Do the charges −1, −1.1 and 1.2 bind at masses 1, 1/2 and 1/4?

In the 3D continuum (ħ = 1), three particles with masses 1, 1/2 and 1/4 and charges −1, −1.1 and 1.2 have
H = p₁²/2 + p₂² + 2p₃² + 1.1/r₁₂ − 1.2/r₁₃ − 1.32/r₂₃.
E is the bottom of the spectrum at zero total momentum.

Final and intermediate bounds are rounded outwards (lower ones down, upper ones up), with their coefficients rounded in the safe direction. Percentages come from the printed numbers.

1. The threshold. The atom 13 has reduced mass 0.2 and energy −0.144 and the atom 23 has reduced mass 1/6 and energy −0.1452, so binding means E < −0.1452. Far away, particle 1 feels −1/(10r), which guarantees some binding but not how much.

2. One exponential. Any state's mean energy bounds E from above. Put r₁₂ = x + y, r₁₃ = x + z, r₂₃ = y + z, with volume r₁₂r₁₃r₂₃ dx dy dz. For the weight exp(−αx − βy − γz), let Π = αβγ. In units of 1/Π³, the overlap (the integral of 1) is 2(α + β + γ)(αβ + αγ + βγ) − 4Π, and the integral of 1/r₁₂ is 2α²β² + (α + β + γ)Π. By parts, ψ = e^(−F) has ⟨p²⟩ = ⟨∇²F⟩/2. Between two exponentials with exponents a, b and a′, b′ at a particle, its p² gives (a + b)(a′ + b′) − (ab′ + a′b)(1 − cos θ), with θ the angle there, and the integral of 1 − cos θ₁ is 4α²(β + γ). Take ψ = exp(−r₁₂/2 − 7r₁₃ − 4r₂₃).
ψ² has (α, β, γ) = (15, 9, 22), Π = 2970 and overlap 2·46·663 − 4·2970 = 49116. 1/r₁₂ gives 2·135² + 136620 = 173070, 1/r₁₃ gives 2·330² + 136620 = 354420 and 1/r₂₃ gives 2·198² + 136620 = 215028.
Then p₁² gives (1/2)·173070 + 7·354420 = 2567475, p₂² gives (1/2)·173070 + 4·215028 = 946647 and p₃² gives 7·354420 + 4·215028 = 3341052. The kinetic energy is (1/2)·2567475 + 946647 + 2·3341052 = 17824977/2 and the net attraction is −1.1·173070 + 1.2·354420 + 1.32·215028 = 518763.96.
Multiplying the exponents by λ gives ⟨H⟩ ≤ 181.458λ² − 10.5620λ. At λ ≈ 0.02910, E ≤ −10.5620²/(4·181.458) ≤ −0.15369. That is 5.8% below −0.1452.

3. Two exponentials. Take ψ = φ + 0.9χ, with φ = exp(−4r₁₃ − 9r₂₃) and χ = exp(−r₁₂ − 9r₁₃ − 2r₂₃).
φ² has (α, β, γ) = (8, 18, 26), Π = 3744 and overlap 2·52·820 − 4·3744 = 70304. 1/r₁₂ gives 2·144² + 194688 = 236160, 1/r₁₃ gives 2·208² + 194688 = 281216 and 1/r₂₃ gives 2·468² + 194688 = 632736.
Then p₁² gives 4·281216 = 1124864, p₂² gives 9·632736 = 5694624 and p₃² gives 4·281216 + 9·632736 = 6819488. The kinetic energy is (1/2)·1124864 + 5694624 + 2·6819488 = 19896032 and the net attraction is −1.1·236160 + 1.2·281216 + 1.32·632736 = 912894.72.
φχ has (α, β, γ) = (14, 12, 24), Π = 4032 and overlap 2·50·792 − 4·4032 = 63072. 1/r₁₂ gives 2·168² + 201600 = 258048, 1/r₁₃ gives 2·336² + 201600 = 427392 and 1/r₂₃ gives 2·288² + 201600 = 367488. The three 1 − cos θ give 28224, 21888 and 59904.
Then p₁² gives 40·63072 − 4·28224 = 2409984, p₂² gives 27·63072 − 9·21888 = 1505952 and p₃² gives 143·63072 − 89·59904 = 3687840. The kinetic energy is (1/2)·2409984 + 1505952 + 2·3687840 = 10086624 and the net attraction is −1.1·258048 + 1.2·427392 + 1.32·367488 = 714101.76.
χ² has (α, β, γ) = (20, 6, 22), Π = 2640 and overlap 2·48·692 − 4·2640 = 55872. 1/r₁₂ gives 2·120² + 126720 = 155520, 1/r₁₃ gives 2·440² + 126720 = 513920 and 1/r₂₃ gives 2·132² + 126720 = 161568.
Then p₁² gives 155520 + 9·513920 = 4780800, p₂² gives 155520 + 2·161568 = 478656 and p₃² gives 9·513920 + 2·161568 = 4948416. The kinetic energy is (1/2)·4780800 + 478656 + 2·4948416 = 12765888 and the net attraction is −1.1·155520 + 1.2·513920 + 1.32·161568 = 658901.76.
Relative to φ², the other two have the weights 1.8·(13/14)³ ≈ 1.441181 and 0.81·(78/55)³ ≈ 2.310366. The sums are about 290287 for the norm, 63926600 for the kinetic energy and 3464350 for the attraction.
Multiplying the exponents by λ gives ⟨H⟩ ≤ 220.219λ² − 11.9342λ. At λ ≈ 0.02710, E ≤ −11.9342²/(4·220.219) ≤ −0.16168.

Result: E ≤ −0.16168. The system is bound by at least 0.16168 − 0.1452 = 0.01648, or about 11.3% of the atom's binding energy. A large basis gives −0.16786 (uncertified), so the proof finds about 73% of the binding.
Step 3's state has ⟨1/r₁₂⟩ ≤ 0.0904, ⟨1/r₁₃⟩ ≈ 0.195 and ⟨1/r₂₃⟩ ≈ 0.143. So it stays below −0.1452 while the coefficient of 1/r₁₂ is under 1.1 + 0.01648/0.0904 ≥ 1.28.

Second case. Three particles with masses 1, 1/2 and 1/4 and charges −1, −1.2 and 1.2 have
H = p₁²/2 + p₂² + 2p₃² + 1.2/r₁₂ − 1.2/r₁₃ − 1.44/r₂₃.

1. The threshold. The atom 13 has reduced mass 0.2 and energy −0.144 and the atom 23 has reduced mass 1/6 and energy −0.1728, so binding means E < −0.1728.

2. One exponential. Take ψ = exp(−r₁₃/2 − 13r₂₃/2).
ψ² has (α, β, γ) = (1, 13, 14), Π = 182 and overlap 2·28·209 − 4·182 = 10976. 1/r₁₂ gives 2·13² + 5096 = 5434, 1/r₁₃ gives 2·14² + 5096 = 5488 and 1/r₂₃ gives 2·182² + 5096 = 71344.
Then p₁² gives (1/2)·5488 = 2744, p₂² gives (13/2)·71344 = 463736 and p₃² gives (1/2)·5488 + (13/2)·71344 = 466480. The kinetic energy is (1/2)·2744 + 463736 + 2·466480 = 1398068 and the net attraction is −1.2·5434 + 1.2·5488 + 1.44·71344 = 102800.16.
Multiplying the exponents by λ gives ⟨H⟩ ≤ 127.375λ² − 9.36590λ. At λ ≈ 0.03677, E ≤ −9.36590²/(4·127.375) ≤ −0.17216. That is 0.37% above −0.1728.

3. Two exponentials. Take ψ = φ + 2χ/3, with φ = exp(−9r₁₃ − 4r₂₃) and χ = exp(−r₁₂ − r₁₃ − 9r₂₃).
φ² has (α, β, γ) = (18, 8, 26), Π = 3744 and overlap 2·52·820 − 4·3744 = 70304. 1/r₁₂ gives 2·144² + 194688 = 236160, 1/r₁₃ gives 2·468² + 194688 = 632736 and 1/r₂₃ gives 2·208² + 194688 = 281216.
Then p₁² gives 9·632736 = 5694624, p₂² gives 4·281216 = 1124864 and p₃² gives 9·632736 + 4·281216 = 6819488. The kinetic energy is (1/2)·5694624 + 1124864 + 2·6819488 = 17611152 and the net attraction is −1.2·236160 + 1.2·632736 + 1.44·281216 = 880842.24.
φχ has (α, β, γ) = (11, 14, 23), Π = 3542 and overlap 2·48·729 − 4·3542 = 55816. 1/r₁₂ gives 2·154² + 170016 = 217448, 1/r₁₃ gives 2·253² + 170016 = 298034 and 1/r₂₃ gives 2·322² + 170016 = 377384. The three 1 − cos θ give 17908, 26656 and 52900.
Then p₁² gives 18·55816 − 9·17908 = 843516, p₂² gives 40·55816 − 4·26656 = 2126016 and p₃² gives 130·55816 − 85·52900 = 2759580. The kinetic energy is (1/2)·843516 + 2126016 + 2·2759580 = 8066934 and the net attraction is −1.2·217448 + 1.2·298034 + 1.44·377384 = 640136.16.
χ² has (α, β, γ) = (4, 20, 20), Π = 1600 and overlap 2·44·560 − 4·1600 = 42880. 1/r₁₂ gives 2·80² + 70400 = 83200, 1/r₁₃ gives 2·80² + 70400 = 83200 and 1/r₂₃ gives 2·400² + 70400 = 390400.
Then p₁² gives 83200 + 83200 = 166400, p₂² gives 83200 + 9·390400 = 3596800 and p₃² gives 83200 + 9·390400 = 3596800. The kinetic energy is (1/2)·166400 + 3596800 + 2·3596800 = 10873600 and the net attraction is −1.2·83200 + 1.2·83200 + 1.44·390400 = 562176.
Relative to φ², the other two have the weights (4/3)·(1872/1771)³ ≈ 1.574710 and (4/9)·(117/50)³ = 5.694624. The sums are about 402383 for the norm, 92235300 for the kinetic energy and 5090250 for the attraction.
Multiplying the exponents by λ gives ⟨H⟩ ≤ 229.223λ² − 12.6502λ. At λ ≈ 0.02759, E ≤ −12.6502²/(4·229.223) ≤ −0.17453.

Result: E ≤ −0.17453. The system is bound by at least 0.17453 − 0.1728 = 0.00173, or about 1.0% of the atom's binding energy, which step 2's state missed. A large basis gives −0.17981 (uncertified), so the proof finds about 25% of the binding.
Step 3's state has ⟨1/r₁₂⟩ ≤ 0.0722, ⟨1/r₁₃⟩ ≈ 0.108 and ⟨1/r₂₃⟩ ≈ 0.212. So it stays below −0.1728 while the coefficient of 1/r₁₂ is under 1.2 + 0.00173/0.0722 ≥ 1.223.